Bounds on the spin states of a ligand-centred triangle of three spin-1/2 ions, with a hole

The cluster has five orbitals and six electrons, with model parameters in eV:
- ions A, B and C: orbital d₁ at ε = −4; U = 8
- ligand L: orbitals x and y at ε = −6; U = 3, J = 0.6
Each atom has Σ εᵢnᵢ + U Σ nᵢ↑nᵢ↓, plus Kanamori's (U − 5J/2)nᵢnⱼ − 2J Sᵢ·Sⱼ + J(c†ᵢ↑c†ᵢ↓cⱼ↓cⱼ↑ + h.c.) for each pair of its orbitals. The hopping −t Σσ (c†ᵢσ cⱼσ + h.c.) has t = 0.8 for A(d₁)–L(x); t = −0.4 for B(d₁)–L(x) and C(d₁)–L(x); t = 0.69 for B(d₁)–L(y); t = −0.69 for C(d₁)–L(y).

E(S) is this finite model's lowest energy with total spin S, measured from −24 eV, the rounded minimum without hopping. Which spin is lowest, and how much of the Hilbert space does a proof need?

Bounds are rounded outwards (lower ones down, upper ones up, after a tiny safety margin that can shift even round values). Differences and percentages come from the printed numbers.

Write n(s) for an atom with n electrons and spin s. The atomic multiplets used below are
- A, B and C: 0(0) at 0; 1(1/2) at −4; 2(0) at 0
- L: 0(0) at 0; 1(1/2) at −6; 2(1) at −10.8; 2(0) at −9.6 and −8.4; 3(1/2) at −12; 4(0) at −12

Sort the states of spin S into classes by the multiplet on each atom, merging classes that differ by a symmetry of the bond pattern. If a state's parts have lengths xₖ, then ⟨H⟩ ≥ Σ fₖxₖ² − 2Σ τₖₗxₖxₗ, where fₖ is class k's atomic energy and τₖₗ, for l < k, is the norm of the hopping between two classes. So this comparison matrix's lowest eigenvalue bounds E(S) from below. The matrix has 11 classes for S = 0, eight classes for S = 1 and two classes for S = 2.

class | A B C L | f | τ to earlier rows, S = 0 | τ to earlier rows, S = 1 | τ to earlier rows, S = 2 | x² at the bound, S = 0 | true weight
1 | 1(1/2) 1(1/2) 1(1/2) 3(1/2) | 0 | – | – | – | 0.845 | 0.854
2 | 1(1/2) 1(1/2) 0(0) 4(0) | 4 | 1.38 to 1 | 1.26 to 1 | no such state | 0.079 | 0.078
3 | 2(0) 1(1/2) 1(1/2) 2(1) | 5.2 | 0.978 to 1 | 0.979 to 1 | 0.980 to 1 | 0.032 | 0.031
4 | 2(0) 1(1/2) 1(1/2) 2(0) | 6.4 | 0.979 to 1 | 1.13 to 1 | no such state | 0.020 | 0.018
5 | 2(0) 1(1/2) 1(1/2) 2(0) | 7.6 | 0.978 to 1 | 0.894 to 1 | no such state | 0.014 | 0.012
6 | 2(0) 1(1/2) 0(0) 3(1/2) | 8 | 1.13 to 2, 1.38 to 3, 0.799 to 4, 0.799 to 5 | 1.13 to 2, 1.13 to 3, 0.799 to 4, 0.799 to 5 | no such state | 0.008 | 0.006
7 | 2(0) 0(0) 0(0) 4(0) | 12 | 1.60 to 6 | no such state | no such state | 0.0001 | 0.00004
8 | 2(0) 2(0) 0(0) 2(1) | 13.2 | no such state | 1.13 to 6 | no such state | – | –
9 | 2(0) 2(0) 1(1/2) 1(1/2) | 14 | 1.69 to 3, 1.13 to 4, 0.893 to 5 | 1.38 to 3, 0.978 to 4, 0.978 to 5, 0.800 to 8 | no such state | 0.002 | 0.001
10 | 2(0) 2(0) 0(0) 2(0) | 14.4 | 1.13 to 6, 0.800 to 9 | no such state | no such state | 0.00008 | 0.00005
11 | 2(0) 2(0) 0(0) 2(0) | 15.6 | 1.13 to 6, 0.800 to 9 | no such state | no such state | 0.00007 | 0.00003
12 | 2(0) 2(0) 2(0) 0(0) | 24 | 1.96 to 9 | no such state | no such state | 0.00001 | <10⁻⁵

With their entries unrounded, the matrices' lowest eigenvalues are at least −0.8883, −0.8380 and −0.1785. Next, keep all states below a cut in f. Alone they give an upper bound. Keeping their coupling to the rest, whose own block is replaced by floors from its comparison matrix, gives a lower bound. For S = 0 the cuts keep 4, 10, 31 and 49 of 50 states. The last row is a verified diagonalization, and the others took 0.09 s in all.

method | E(0) | E(1) | E(2)
classes by charge alone | ≥ −0.952 | ≥ −0.818 | ≥ −0.179
classes by multiplet | ≥ −0.889 | ≥ −0.838 | ≥ −0.179
cut at 1 eV | [−0.889, 0.001] | [−0.838, 0.001] | [−0.179, 0.001]
cut at 6 eV | [−0.889, −0.582] | [−0.769, −0.484] | [−0.179, −0.178]
cut at 10 eV | [−0.867, −0.845] | [−0.742, −0.731] | [−0.179, −0.178]
cut at 16 eV | [−0.865, −0.864] | [−0.742, −0.741] | [−0.179, −0.178]
all states | [−0.8645, −0.8644] | [−0.7411, −0.7410] | [−0.1785, −0.1784]

For S = 0 the multiplet bound misses the last row's upper end by 0.0239 eV, or 2.8% of |E(0)|, which measures the gain from hopping. Making the true state's couplings between classes all negative changes nothing, so the slack comes from its parts not attaining the norms and floors. Finer classes needn't help: for S = 1, splitting the charge classes by multiplet lowers the bound. The ground state is a singlet, and the triplet is 123.3 to 123.5 meV higher. Given its upper bound, the rows down to classes by charge alone already exclude the other spins shown.

With every hopping scaled, the bound by multiplet and a numerical eigenvector give these brackets.

factor | E(0) | E(1) | E(2) | width/|E(0)|
0.25 | [−0.05836, −0.05822] | [−0.0554, −0.0499] | [−0.01152, −0.01151] | 0.24%
0.5 | [−0.2308, −0.2289] | [−0.219, −0.196] | [−0.04576, −0.04575] | 0.83%
1.5 | [−1.901, −1.807] | [−1.775, −1.543] | [−0.38664, −0.38663] | 5.2%
2 | [−3.195, −2.975] | [−2.941, −2.521] | [−0.65577, −0.65576] | 7.4%